Delsarte–Yudin bounds for 34 particles on the sphere S⁴ with the Gaussian core exp(−1.5r²)

N = 34 classical particles lie on the unit sphere in ℝ⁵, and r is the chord between two. The energy E sums exp(−1.5r²) over all 561 pairs, and E₀ is its minimum.

Bounds are rounded outwards (lower ones down, upper ones up). Gaps come from the printed bounds.

With t = x·y = 1 − r²/2, a pair has f(t) = exp(3t − 3). The zonal polynomials of S⁴ are P₁ = t, P₂ = (5t² − 1)/4, P₃ = (7t³ − 3t)/4, P₄ = (21t⁴ − 14t² + 1)/8, P₅ = (33t⁵ − 30t³ + 5t)/8, P₆ = (429t⁶ − 495t⁴ + 135t² − 5)/64, … By the addition theorem, each structure factor S_k = 1 + (1/17) Σ_pairs P_k(t) is a sum of squares. For h = Σ c_k P_k,
E = 578 c₀ − 17 h(1) + Σ_pairs (f − h) + 17 Σ_(k≥1) c_k S_k,
so E₀ ≥ 578 c₀ − 17 h(1) if h ≤ f and c₁, c₂, … ≥ 0.

Where should h touch f? The uniform moments are ⟨t^j⟩ = 0, 1/5, 0, 3/35, 0, 1/21, … If S₁ to S_m vanished, a particle's 33 partners would have Σ t^j = 34⟨t^j⟩ − 1 = −1, 29/5, −1, 67/35, −1, 13/21, … up to j = m. Rule m, the Gauss or Radau quadrature for these sums, puts w partners at each root t of a polynomial. As f's derivatives are nonnegative, its Hermite interpolant there is an h ≤ f. Each has c_k ≥ 0, and proves E₀ ≥ 17 Σ w f. The last column is the rule's own 1 + Σ w P_(m+1)(t), which no real configuration can make negative. All entries are calculated from the unrounded t and w.
m | polynomial | t (w) | f(t) | lower bound | S_(m+1)
1 | 33t + 1 | −1/33 (33) | 0.04546 | 25.5 | −7.2
2 | (t + 1)(20t − 3) | −1 (5.17), 3/20 (27.83) | 0.002479, 0.07808 | 37.1 | −7.1
3 | 35t² + 5t − 6 | −0.492 (14.88), 0.349 (18.12) | 0.01139, 0.1417 | 46.53 | −2.0
4 | (t + 1)(21t² − t − 3) | −1 (1.25), −0.355 (16.54), 0.403 (15.21) | 0.002479, 0.01717, 0.1666 | 47.943 | −0.76
5 | 49t³ + 35t² − 11t − 5 | −0.837 (2.79), −0.293 (15.84), 0.416 (14.38) | 0.004044, 0.02066, 0.1733 | 48.110 | 2.8
At m = 6, the rule has a root outside (−1, 1). Rule 5 has S₇ = 2.5, S₈ = −0.81, S₉ = 0.48, S₁₀ = 1.4, S₁₁ = 1.1.

For an explicit h of degree 5, round the nodes to −0.8, −0.8, −0.3, −0.3, 0.4, 0.4 (doubled where h is tangent). Calculated unrounded and shown to 6 decimals, f's divided differences are
order 0: 0.004517, 0.004517, 0.020242, 0.020242, 0.165299, 0.165299
order 1: 0.01355, 0.031451, 0.060726, 0.207224, 0.495897
order 2: 0.035802, 0.05855, 0.209284, 0.412389
order 3: 0.045497, 0.125611, 0.290151
order 4: 0.066762, 0.137116
order 5: 0.058628
h = 0.004517 + 0.01355(t + 0.8) + 0.035802(t + 0.8)² + 0.045497(t + 0.8)²(t + 0.3) + 0.066762(t + 0.8)²(t + 0.3)² + 0.058628(t + 0.8)²(t + 0.3)²(t − 0.4)
= 0.0495 + 0.148034t + 0.226396t² + 0.239862t³ + 0.172293t⁴ + 0.058628t⁵
= 0.109547 + 0.264791 P₁ + 0.273007 P₂ + 0.167521 P₃ + 0.065636 P₄ + 0.014213 P₅.
Here f − h = (t + 0.8)²(t + 0.3)²(t − 0.4)² f⁽⁶⁾(ξ)/720 ≥ 0, h(1) = 0.8947 and E₀ ≥ 48.10.

Rule 5 violates S₈ ≥ 0. Linear programs go further, with h ≤ f proved in interval arithmetic.
degree | k > 5 held at S_k ≈ 0 | nearest shells t (w) with w ≥ 0.01, uncertified | lower bound | next S_k ≤ −0.002 (k ≤ 20) | seconds
8 | 8 | −0.757 (2.92), −0.281 (15.36), 0.417 (14.29) | 48.116 | S₉ = −0.42 | 0.04
9 | 8, 9 | −0.617 (3.01), −0.266 (14.4), 0.418 (14.22) | 48.120 | – | 0.04

The best of 1000 numerical descents has, numerically, 6 kinds of site (8 + 8 + 8 + 4 + 4 + 2), with t from −1 to 0.564. Its verified energy gives 48.120 ≤ E₀ ≤ 48.225. Random positions average 62.64, so the correlation energy (the amount that the upper bound saves) is 14.42. Relative to the correlation energy, the gap is 158% at degree 1, 77% at 2, 12% at 3, 2.0% at 4, 0.80% at 5, 0.76% at 8 and 0.73% at 9.

Of the remaining gap of 0.105, Σ (f − h) supplies 49.8% (all shares are uncertified, and from unrounded values). Here the trial's pairs are assigned to the relaxed optimum's nearest shell in t:
r | partners, relaxed | partners, trial | share of gap
1.079 | 14.2 | 15.29 | 44.3%
1.591 | 14.4 | 11.53 | 4.1%
1.798 | 3.01 | 5.18 | 0.4%
1.958 | 1.37 | 1 | 1.0%
The S_k supply 50.2%. Forbidding P_k at degree 9 adds the last column to the relative gap. A 0 means zero within the solvers' tolerance.
k | c_k | relaxed S_k | trial S_k | share of gap | loss
1 | 0.265 | 0 | 0 | 0% | 300%
2 | 0.274 | 0 | 0.00060 | 2.7% | 139%
3 | 0.168 | 0 | 0 | 0% | 65%
4 | 0.0665 | 0 | 0.023 | 24.4% | 10%
5 | 0.0144 | 0 | 0 | 0% | 1.1%
6 | 0 | 3.0 | 3.8 | 0% | 0
7 | 0 | 2.0 | 0 | 0% | 0
8 | 0.00111 | 0 | 1.3 | 23.1% | 0.068%
9 | 0.000603 | 0 | 0 | 0% | 0.023%

No slack term can exceed the gap, so a ground state has S₁ ≤ 0.105/(17c₁) ≤ 0.024, or |Σx| ≤ 0.91.